Squares of differential operators for a quartic dispersion

(a) On the line, with p = −i d/dx, let H = p⁴ + x⁴ + 3x². Enclose E₀, the infimum of ⟨H⟩.
(b) As in (a), with H = p⁴ + 4x⁴ + 3x².

Bounds are rounded outwards (lower ones down, upper ones up). Gaps and percentages come from the rounded numbers as printed.

(a) H is real, so take ψ real. Products are reduced by parts: ∫fψψ′ = −½∫f′ψ², ∫fψ′ψ″ = −½∫f′ψ′² and ∫fψψ″ = ∫(½f″ψ² − fψ′²).

The squares
  ‖ψ″ + (3/4)ψ‖² = ⟨p⁴ − (3/2)p² + 9/16⟩
  ‖x²ψ − (1/4)ψ‖² = ⟨x⁴ − (1/2)x² + 1/16⟩
  (3/2)‖ψ′ + (3/2)xψ‖² = ⟨(3/2)p² + (27/8)x² − 9/4⟩
  (1/8)‖xψ‖² = ⟨(1/8)x²⟩
add up to ⟨H − 13/8⟩, so E₀ ≥ 13/8 = 1.625.

Mixing xψ′ into the squares does better:
  ‖ψ″ + x²ψ + (7/5)xψ′ + ψ‖² = ⟨p⁴ − (1/25)px²p − (17/5)p² + x⁴ − (11/5)x² + 8/5⟩
  (1/25)‖xψ′‖² = ⟨(1/25)px²p⟩
  (17/5)‖ψ′ + (21/17)xψ‖² = ⟨(17/5)p² + (441/85)x² − 21/5⟩
  (1/85)‖xψ‖² = ⟨(1/85)x²⟩
These add up to ⟨H − 13/5⟩, so E₀ ≥ 13/5 = 2.6.

The state e^(−2x²/3) has ⟨p⁴⟩ = 4/3, ⟨x⁴⟩ = 27/64 and ⟨x²⟩ = 3/8, so E₀ ≤ 4/3 + 27/64 + 9/8 = 553/192 < 2.881.

The state (1 − x²/6)e^(−5x²/12) has ⟨p⁴⟩ = 4475/3984, ⟨x⁴⟩ = 189/415 and ⟨x²⟩ = 33/83, so E₀ ≤ 4475/3984 + 189/415 + 99/83 = 55207/19920 < 2.772.

So 2.600 ≤ E₀ ≤ 2.772, a gap of 6.3% of the height above the least value of H's Weyl symbol (2.75). Numerically (uncertified) E₀ ≈ 2.7499. On the same scale the lower bounds 1.625 and 2.600 miss it by 41% and 5.5%, and the upper bounds 2.881 and 2.772 by 4.8% and 0.80%.

(b) The squares
  ‖ψ″ + ψ‖² = ⟨p⁴ − 2p² + 1⟩
  4‖x²ψ − (1/3)ψ‖² = ⟨4x⁴ − (8/3)x² + 4/9⟩
  2‖ψ′ + (5/3)xψ‖² = ⟨2p² + (50/9)x² − 10/3⟩
  (1/9)‖xψ‖² = ⟨(1/9)x²⟩
add up to ⟨H − 17/9⟩, so E₀ ≥ 17/9 > 1.88.

Mixing xψ′ into the squares does better:
  ‖ψ″ + 2x²ψ + 2xψ′ + (6/5)ψ‖² = ⟨p⁴ − (22/5)p² + 4x⁴ − (36/5)x² + 76/25⟩
  (22/5)‖ψ′ + (3/2)xψ‖² = ⟨(22/5)p² + (99/10)x² − 33/5⟩
  (3/10)‖xψ‖² = ⟨(3/10)x²⟩
These add up to ⟨H − 89/25⟩, so E₀ ≥ 89/25 = 3.56.

The state e^(−3x²/4) has ⟨p⁴⟩ = 27/16, ⟨x⁴⟩ = 1/3 and ⟨x²⟩ = 1/3, so E₀ ≤ 27/16 + 4/3 + 1 = 193/48 < 4.03.

The state (1 − x²/5)e^(−x²/2) has ⟨p⁴⟩ = 537/332, ⟨x⁴⟩ = 105/332 and ⟨x²⟩ = 55/166, so E₀ ≤ 537/332 + 105/83 + 165/166 = 1287/332 < 3.88.

So 3.56 ≤ E₀ ≤ 3.88, a gap of 8.4% of the height above the least value of H's Weyl symbol (3.82). Numerically (uncertified) E₀ ≈ 3.820. On the same scale the lower bounds 1.88 and 3.56 miss it by 51% and 6.8%, and the upper bounds 4.03 and 3.88 by 5.5% and 1.6%.